Nucleation of superconductivity in a film in a stepped magnetic field

The linearized Ginzburg–Landau operator H = −∂²/∂x² + (−i∂/∂y − A(x))² acts in the continuum strip, with ∂ψ/∂x = 0 at x = 0 and ∂ψ/∂x = 0 at x = 4.5. The field B = A′ is 0 for 0 < x < 2, 1 for 2 < x < 3.5 and 2 for 3.5 < x < 4.5, and A(0) = 0. Enclose E, the bottom of the spectrum.

Bounds are rounded outwards (lower ones down, upper ones up), and the least values of G and the parabolas' minima are rounded down. Gaps come from the printed numbers.

Here A = 0, x − 2 and 2x − 5.5 in turn. For ψ = e^(iky)f(x), the potential for f is (A − k)², with lowest level E(k).

From above, take f = 63 − 4x − 4x² on 0 < x < 3.5, and 0 elsewhere.
x | ∫f² | ∫f′² | ∫Af² | ∫A²f²
0 to 2 | 87886/15 | 992/3 | 0 | 0
2 to 3.5 | 8523/10 | 1032 | 2727/8 | 59697/280
The best k is ⟨A⟩ ≈ 0.0508, with energy 0.2030 + 0.0318 − 0.0026, so E ≤ 0.233.

At k = 0.1, for any continuous F, expanding ∫(f′ + Ff)² ≥ 0 bounds E(k) by the least of G = F′ − F² + (A − 0.1)².
x | F | G | least
0 to 0.5 | 0.16x | 0.17 − 0.0256x² | 0.163
0.5 to 1 | 0.16x | 0.17 − 0.0256x² | 0.144
1 to 1.5 | −0.04 + 0.2x | 0.2084 + 0.016x − 0.04x² | 0.142
1.5 to 2 | −0.22 + 0.32x | 0.2816 + 0.1408x − 0.1024x² | 0.153
2 to 2.5 | −0.38 + 0.4x | 4.6656 − 3.896x + 0.84x² | 0.148
2.5 to 3 | −0.38 + 0.4x | 4.6656 − 3.896x + 0.84x² | 0.175
3 to 3.5 | 0.7 + 0.04x | 3.96 − 4.256x + 0.9984x² | 0.177
3.5 to 4 | 4.62 − 1.08x | 8.9356 − 12.4208x + 2.8336x² | 0.174
4 to 4.5 | 22.06 − 5.44x | −460.7236 + 217.6128x − 25.5936x² | 0.230
The boundary terms have the right sign, as F(0) = 0 ≥ 0 and F(4.5) = −2.42 ≤ 0, so E(0.1) ≥ 0.142, against an uncertified estimate of 0.201.

A ranges from 0 to 3.5, and beyond those k the potential only rises. In between, E(k) − k² is a minimum of functions linear in k, so it's concave and lies above its chords. Fine step potentials bound E(k) at each node:
k | E(k) ≥ | parabola below E back to the last node (rounded) | its minimum
0 | 0.203 | – | –
0.5 | 0.368 | k² − 0.1700k + 0.2030 | 0.195 at 0.09
1.5 | 1.055 | k² − 1.3130k + 0.7745 | 0.343 at 0.66
3.5 | 1.946 | k² − 4.5545k + 5.6368 | 0.450 at 2.28
The weakest stretch, 0 to 0.5, gives E ≥ 0.195.

Finite elements at k = 0.06 give E ≤ 0.199930. Adding nodes where the bound is weakest, with each E(k) bounded to five places:
nodes | weakest k | lower | gap/max abs(B) | seconds
2 | 1.50 | −2.1 | 1.1 | 0.09
4 | 0.08 | 0.1960 | 0.0020 | 0.2
6 | 0.06 | 0.199914 | 8.0e-6 | 0.2
With 6 nodes, the parabolas stay above the unrounded upper bound outside [0, 0.1], so any minimizing k lies there.

At k = 0.06, ⟨x⟩ ≈ 1.07, ⟨(A − k)²⟩ ≈ 0.0434 and E″ ≈ 1.8, and the regions hold 0.8687, 0.1293 and 0.0020 of the state (uncertified).